Closed-walk bounds for the Kitaev model on a 1/4-depleted square lattice, K = (1, 1, 1, 1)

Spins 1/2, with their three Pauli matrices Γ, sit on an infinite square lattice with 1/4 of its sites removed. Its 2D cell has six sites (A1 to A4, B1, B2), and A3(0,−1) is A3 shifted by (0,−1) cells. Each cell's nine bonds form four symmetry classes:
class 1, K₁ = 1: A1–A3(0,−1), A2–A4(−1,0) (making dimers)
class 2, K₂ = 1: A1–A2, A3–A4 (making dimers)
class 3, K₃ = 1: B1–B2 (making dimers)
class 4, K₄ = 1: A1–B2, A2–B1, A3–B1, A4–B2 (making three-site paths)
A site uses a different Γ for each of its bonds in H = Σ K ΓᵢΓⱼ. Bound the ground-state energy per site, e, without assuming a flux sector.

Bounds are rounded outwards (lower ones down, upper ones up), and any percentage after “over” down; a tiny safety margin can shift even round values. Gaps come from the printed bounds.

Kitaev's mapping turns H into free Majorana fermions with conserved bond signs uᵢⱼ = −uⱼᵢ = ±1. For the best signs, e = −⟨|ε|⟩/2, averaged over the eigenvalues ε of Mᵢⱼ = iKuᵢⱼ. Row sums show |ε| ≤ 3. The moments μₙ = ⟨εⁿ⟩ count closed walks, and odd loops cancel against their reverses. Let w₁, w₂ be the mean product of iu around these loops, from −1 (π flux) to 1:
w₁: A1–A2–B1–B2, two squares a cell
w₂: A1–A2–B1–A3–A4–B2, one hexagon a cell
With ΣK² = 3 at A1 and 3 at B1,
  μ₂ = 3
  μ₄ = 15 + (8/3)w₁
  μ₆ = 87 + 32w₁ + 2w₂
  μ₈ = 1637/3 + (896/3)w₁ + (104/3)w₂

Cauchy–Schwarz gives e ≥ −√μ₂/2 ≥ −0.8661. An even polynomial that touches t = |ε| from above at 1 and 2 uses more:
  44 + 75t² − 12t⁴ + t⁶ − 108t = (t − 1)²(t − 2)²(11 + 6t + t²) ≥ 0.
Averaging gives 108⟨|ε|⟩ ≤ 176 + 2w₂, which is at most 178, at w₂ = 1. So e ≥ −89/108 > −0.8241.

For a trial sector, take u = 1 along each bond as listed, but −1 on A1–A3(0,−1) and A4–B2, repeated in every cell. Then w₁ = −1 and w₂ = 1, and this sector has μ₄ = 37/3 and μ₆ = 57. Hölder's inequality gives e ≤ −√(μ₂³/μ₄)/2 ≤ −0.7397, and polynomials under |ε| of degree 8, 12, 16, 20 and 60 give −0.7850, −0.8000, −0.8045, −0.8061 and −0.8089. An uncertified band sum is −0.8092.

Any even polynomial above |ε| on [0, 3] bounds e from below once every loop is given its worst flux. A linear program picks one of each degree, and Sturm's theorem checks it. The last two columns describe the uncertified optimum, and like the gap they use the loop relations.
degree | loop types | e ≥ | with loop relations | relative gap to −0.8089 | touches at t | w₁, w₂
2 | 0 | −0.8661 | −0.8661 | 7.1% | 1.7 | –
4 | 1 | −0.8427 | −0.8427 | 4.2% | 1.6, 3.0 | −1
6 | 2 | −0.8201 | −0.8201 | 1.4% | 1.1, 2.2 | −1, 1
8 | 2 | −0.8171 | −0.8171 | 1.0% | 1.0, 2.1, 3.0 | −1, 1
10 | 4 | −0.8132 | −0.8132 | 0.53% | 0.8, 1.8, 2.4 | −1, 1
12 | 9 | −0.8132 | −0.8126 | 0.46% | 0.8, 1.8, 2.3, 3.0 | −1, 1
14 | 22 | −0.8132 | −0.8114 | 0.31% | 0.7, 1.4, 2.0, 2.5 | −1, 1
16 | 39 | −0.8132 | −0.8111 | 0.27% | 0.6, 1.4, 2.0, 2.4, 3.0 | −1, 1
18 | 79 | −0.8132 | −0.8105 | 0.20% | 0.6, 1.2, 1.9, 2.3, 2.6 | −1.00, 1
20 | 191 | −0.8132 | −0.8103 | 0.17% | 0.5, 1.1, 1.8, 2.2, 2.5, 3.0 | −1, 1
The 15746 loop relations at degree 20 are among the linear inequalities that follow when two loops' signs fix that of a third.

The best lower bound is the table's entry for degree 20 with loop relations, from a separate polynomial that isn't printed. So −0.8103 ≤ e ≤ −0.8089. At degree 20 with the loop relations, w₁ ≥ −0.95 would force e ≥ −0.8086, so over 97% of those squares have π flux; and w₂ ≤ 0.92 would force e ≥ −0.8087, so over 96% of those hexagons have zero flux.